O(5) quantum rotors on the zigzag chain

Each site of the infinite zigzag chain (short bonds join i to i + 1, and long bonds i to i + 2) has a unit vector n with 5 components, whose squared angular momentum L² has levels l(l + 3). A site has 2 short bonds and 2 long bonds.
H = ½ Σ L_i² − Σ_short n_i·n_j − ½ Σ_long n_i·n_j.
Bound the ground-state energy per site, e.

Bounds are rounded outwards (lower ones down, upper ones up). Gaps come from the printed bounds.

Write the coupling as −(3/2)n·γn, where the matrix γ has 1/3 on short bonds and 1/6 on long bonds. Then −1 ≤ γ ≤ 1, and dropping L² gives e ≥ −3/2. Next give each bond the share |γ_ij| of its ends' kinetic energy. Its ground state is rotation invariant, and there it is |γ_ij| times the pendulum L² − 3 cos θ, with cos θ = n_i·n_j, which is tridiagonal on the zonal harmonics C_l, since cos θ C_l = ((l + 3)C_(l+1) + l C_(l−1))/(2l + 3). Its off-diagonal entries are negative, so putting any positive numbers in place of the C_l bounds it by the least ratio of a row's value to its C_l. Successive ratios C_l/C_(l−1) = 0.142, 0.0833, 0.0609, 1, 1, … give at least −0.4263. The shares add up to ½ per site, so e ≥ −0.214.

Completing a square gives L_i² ≥ div F_i − F_i² for any tangent field F_i. For a matrix B = b(γ), let F_i be the part of (Bn)_i tangent to the sphere, and s = n_i·(Bn)_i. Then L_i² ≥ 4(B_ii − s) + s² − (Bn)_i², and s² − 4s ≥ −4. What is left of H is a quadratic form in unit vectors, which its extreme eigenvalue bounds, so
e ≥ 2 tr b − 2 − ½ max(b² + 3γ),
with the trace taken per site and the maximum over −1 ≤ γ ≤ 1. Closed walks, with steps u = 1/3 and v = 1/6, give tr γ² = 2u² + 2v² = 5/18, tr γ³ = 6u²v = 1/9, tr γ⁴ = 6u⁴ + 24u²v² + 6v⁴ = 11/72, tr γ⁵ = 40u⁴v + 60u²v³ = 55/486 and tr γ⁶ = 20u⁶ + 210u⁴v² + 180u²v⁴ + 20v⁶ ≈ 0.115, while tr γ = 0.
b = 2.209 − 0.679γ has tr b = 2.209 and b² + 3γ = 4.879681 + 0.000178γ + 0.461041γ² ≤ 5.3409, so e ≥ −0.253.
b = 2.161 − 0.719γ − 0.143γ² has tr b ≈ 2.12128 and b² + 3γ = 4.669921 − 0.107518γ − 0.101085γ² + 0.205634γ³ + 0.020449γ⁴ ≤ 4.6878, so e ≥ −0.102.
b = 2.155 − 0.702γ − 0.131γ² − 0.039γ³ has tr b ≈ 2.11428 and b² + 3γ = 4.644025 − 0.02562γ − 0.071806γ² + 0.015834γ³ + 0.071917γ⁴ + 0.010218γ⁵ + 0.001521γ⁶ ≤ 4.6463, so e ≥ −0.095.
The spherical model's b = √(4.58 − 3γ) has tr b ≥ 2.1001 by Gauss quadrature, so e ≥ −0.090.

From above, independent rotors with |ψ|² = exp(κ cos θ) have ⟨cos θ⟩ = m(κ) = I_(5/2)(κ)/I_(3/2)(κ) and energy ½κm − (3/2)m². No κ that was tried goes below 0. Let h = 3γn. The Jastrow state |ψ|² = exp(½β Σ n·h) has, by parts, the energy (½β − ½)⟨n·h⟩. Take β = 0.48. Given the neighbours, n·h has the mean |h|m(β|h|). As m(x)/x falls, |h| ≤ 3, and ⟨h²⟩ ≥ 5/2 by Griffiths' inequality, ⟨n·h⟩ ≥ (5/6)m(1.44) ≥ 0.22697, and e ≤ −0.059. Let |ψ|² be the distribution of the directions of Gaussian vectors, each component with covariance R = (3 + 2.9 − 3γ)^(−1/2). Their correlation ρ ≥ 0.102 and 0.0596 across bonds gives ⟨n_i·n_j⟩ = (128/(45π))ρ ₂F₁(½, ½; 7/2; ρ²) ≥ 0.0924 and 0.0539. The kinetic energy is ⅛ of the Fisher information under rotations, which forgetting the lengths can't raise. So it is at most (5/2)(R_ii (R⁻¹)_ii − 1) ≤ 0.0630, and e ≤ 0.0630 − 0.0924 − 1/2 × 0.0539 ≤ −0.056.

The table collects the lower bounds, by the degree of b. Gaps to −0.059 are relative to the best trial state's |e|, 0.059.
method | e ≥ | gap | seconds
single bonds | −0.214 | 263% | –
degree 1 | −0.253 | 329% | 0.003
degree 2 | −0.102 | 73% | 0.005
degree 3 | −0.095 | 61% | 0.006
degree 5 | −0.091 | 54% | 0.01
degree 8 | −0.090 | 53% | 0.02
square root | −0.090 | 53% | 0.2
So −0.090 ≤ e ≤ −0.059. Second-order perturbation theory gives −(1 + 1/4)/20 ≈ −0.063, which isn't excluded. Spin waves give −3/2 + 2 × 1.619 ≈ 1.74, above a trial state.

With the coupling scaled, and the better lower bound's gap relative to the size of the upper bound:
factor | e ≥ (bonds) | e ≥ (square root) | e ≤ | state | gap
1/8 | −0.003526 | −0.001254 | −0.000975 | Jastrow | 29%
1/4 | −0.01403 | −0.00508 | −0.00388 | Jastrow | 31%
1/2 | −0.0555 | −0.0211 | −0.0153 | Jastrow | 38%
2 | −0.756 | −0.390 | −0.248 | Gaussian | 57%
4 | −2.35 | −1.53 | −1.05 | Gaussian | 46%
16 | −15.47 | −13.06 | −11.92 | product | 9.6%